Sharing out the kinetic energy in H₇⁶⁺ as a piece of the body-centred cubic lattice

Nuclei 1–7, each of charge 1, are fixed at (0,0,1), (0,2,1), (1,1,0), (1,1,2), (1,3,2), (2,0,1) and (3,1,2), in units of 2/√3. An electron in ℝ³, at distances r₁, …, r₇ from them, has H = −½Δ − 1/r₁ − … − 1/r₇ in atomic units. How well do fragments of fewer than 7 nuclei bound its ground energy E from below?

Bounds are rounded outwards (lower ones down, upper ones up). Gaps, and the percentages of them closed, come from the printed bounds.

The point group Cs makes the sites within {2,6} and {5,7} equivalent. The distances are
site | to 1 | to 2 | to 3 | to 4 | to 5 | to 6 | to 7
1 | 0 | 2.31 | 2 | 2 | 3.83 | 2.31 | 3.83
2 | 2.31 | 0 | 2 | 2 | 2 | 3.27 | 3.83
3 | 2 | 2 | 0 | 2.31 | 3.27 | 2 | 3.27
4 | 2 | 2 | 2.31 | 0 | 2.31 | 2 | 2.31
5 | 3.83 | 2 | 3.27 | 2.31 | 0 | 3.83 | 3.27

If H is an average of Hamiltonians with charges on fewer sites, E is at least the average of their ground energies, since H's ground state is a trial state for each of these fragments. If each fragment's weight is shared among its images under Cs, it's enough to match the total charges 1 on {1}, 2 on {2,6}, 1 on {3}, 1 on {4} and 2 on {5,7}. Single atoms do best with charge 7 each and the weights 1/7, 2/7, 1/7, 1/7 and 2/7, which gives E ≥ −24.5. For more sites, a search with linear programs picks weights, and charges in steps of 0.5. Beyond pairs it skips some sets of sites, favouring the most spread out. Pairs are certified in spheroidal coordinates, larger fragments by Birman–Schwinger.

With nearest-neighbour pairs:
−½Δ − 3/r₁ − 4/r₃ (sites 2 apart) ≥ −9.51, weight 1/12
−½Δ − 3/r₁ − 4/r₄ (sites 2 apart) ≥ −9.51, weight 1/4
−½Δ − 3/r₂ − 4/r₃ (sites 2 apart) ≥ −9.51, weight 1/6
−½Δ − 3/r₂ − 4/r₅ (sites 2 apart) ≥ −9.51, weight 1/2
The charges add up: (1/12)(3) + (1/4)(3) = 1 on {1}; (1/6)(3) + (1/2)(3) = 2 on {2,6}; (1/12)(4) + (1/6)(4) = 1 on {3}; (1/4)(4) = 1 on {4}; (1/2)(4) = 2 on {5,7}. So E ≥ −(1/12)(9.51) − (1/4)(9.51) − (1/6)(9.51) − (1/2)(9.51) ≥ −9.51.

With all pairs:
−½Δ − 3.5/r₁ − 3.5/r₅ (sites 3.83 apart) ≥ −7.04, weight 2/7
−½Δ − 3.5/r₂ − 3.5/r₆ (sites 3.27 apart) ≥ −7.20, weight 1/7
−½Δ − 3.5/r₂ − 3.5/r₇ (sites 3.83 apart) ≥ −7.04, weight 2/7
−½Δ − 3.5/r₃ − 3.5/r₄ (sites 2.31 apart) ≥ −7.68, weight 2/7
The charges add up: (2/7)(3.5) = 1 on {1}; (1/7)(7) + (2/7)(3.5) = 2 on {2,6}; (2/7)(3.5) = 1 on {3}; (2/7)(3.5) = 1 on {4}; (2/7)(3.5) + (2/7)(3.5) = 2 on {5,7}. So E ≥ −(2/7)(7.04) − (1/7)(7.20) − (2/7)(7.04) − (2/7)(7.68) ≥ −7.25.

With triples:
−½Δ − 2.5/r₁ − 2.5/r₂ − 2.5/r₆ (sites 2.31, 2.31, 3.27 apart) ≥ −5.37, weight 4/15
−½Δ − 2/r₁ − 2/r₅ − 2/r₇ (sites 3.83, 3.83, 3.27 apart) ≥ −3.20, weight 1/6
−½Δ − 2/r₂ − 2/r₅ − 2/r₆ (sites 2, 3.27, 3.83 apart) ≥ −3.79, weight 1/6
−½Δ − 2.5/r₃ − 2.5/r₄ − 2.5/r₅ (sites 2.31, 3.27, 2.31 apart) ≥ −5.37, weight 2/5
The charges add up: (4/15)(2.5) + (1/6)(2) = 1 on {1}; (4/15)(5) + (1/6)(4) = 2 on {2,6}; (2/5)(2.5) = 1 on {3}; (2/5)(2.5) = 1 on {4}; (1/6)(4) + (1/6)(2) + (2/5)(2.5) = 2 on {5,7}. So E ≥ −(4/15)(5.37) − (1/6)(3.20) − (1/6)(3.79) − (2/5)(5.37) ≥ −4.75.

With quadruples:
−½Δ − 2/r₁ − 2/r₂ − 2/r₄ − 2/r₇ (sites 2.31, 2, 3.83, 2, 3.83, 2.31 apart) ≥ −5.02, weight 2/5
−½Δ − 1.5/r₁ − 1.5/r₃ − 1.5/r₅ − 1.5/r₇ (sites 2, 3.83, 3.83, 3.27, 3.27, 3.27 apart) ≥ −2.96, weight 2/15
−½Δ − 1.5/r₂ − 1.5/r₃ − 1.5/r₅ − 1.5/r₆ (sites 2, 2, 3.27, 3.27, 2, 3.83 apart) ≥ −3.33, weight 2/15
−½Δ − 2/r₂ − 2/r₃ − 1.5/r₅ − 2/r₆ ≥ −4.68, weight 2/15
−½Δ − 2/r₂ − 2/r₃ − 2/r₅ − 2/r₆ ≥ −4.87, weight 1/15
−½Δ − 1.5/r₃ − 1.5/r₄ − 1/r₅ − 1/r₇ (sites 2.31, 3.27, 3.27, 2.31, 2.31, 3.27 apart) ≥ −2.74, weight 2/15
The charges add up: (2/5)(2) + (2/15)(1.5) = 1 on {1}; (2/5)(2) + (2/15)(3) + (2/15)(4) + (1/15)(4) = 2 on {2,6}; (2/15)(1.5) + (2/15)(1.5) + (2/15)(2) + (1/15)(2) + (2/15)(1.5) = 1 on {3}; (2/5)(2) + (2/15)(1.5) = 1 on {4}; (2/5)(2) + (2/15)(3) + (2/15)(1.5) + (2/15)(1.5) + (1/15)(2) + (2/15)(2) = 2 on {5,7}. So E ≥ −(2/5)(5.02) − (2/15)(2.96) − (2/15)(3.33) − (2/15)(4.68) − (1/15)(4.87) − (2/15)(2.74) ≥ −4.17.

All 7 nuclei together, with 9 Sturmian shells each, give −3.524 ≤ E ≤ −3.511 in 1.1 s. Gaps are measured from −3.511.
fragments | site sets tried | lower | gap/(−E) | previous gap closed | added time
atoms | 5 | −24.5 | 598% | – | –
nearest-neighbour pairs | 5 | −9.51 | 171% | 71% | 0.2 s
all pairs | 13 | −7.25 | 106% | 38% | 0.2 s
triples | 12 | −4.75 | 35% | 67% | 10 s
quadruples | 9 | −4.17 | 19% | 47% | 21 s

By weight, the chosen pairs are 3.32 apart, against 2.66 over all 21 pairs. Searching again without one pair and its equivalents takes −7.25 to −7.37 for {1,5}, −7.36 for {3,4}, −7.32 for {2,6} and −7.30 for {2,7}. The pair bound lets each fragment choose its own state, with these uncertified moments:
state | ⟨−½Δ⟩ | ⟨1/r⟩ at 1 | ⟨1/r⟩ at 2,6 | ⟨1/r⟩ at 3 | ⟨1/r⟩ at 4 | ⟨1/r⟩ at 5,7
{1,5}, charges 3.5, 3.5 | 6.12 | 1.88 | – | – | – | 1.88
{2,6}, charges 3.5, 3.5 | 6.11 | – | 1.90 | – | – | –
{2,7}, charges 3.5, 3.5 | 6.12 | – | 1.88 | – | – | 1.88
{3,4}, charges 3.5, 3.5 | 5.97 | – | – | 1.95 | 1.95 | –
all 7 | 0.65 | 0.606 | 0.610 | 0.674 | 0.865 | 0.401
On average they pay 6.08 of kinetic energy for 13.3 of attraction, where the real state pays 0.65 for 4.2.

The nuclei repel by at least 8.434, so the −7.25 from all pairs, unlike the atoms' bound, puts this geometry above −0.5, the energy of hydrogen and 6 distant bare nuclei.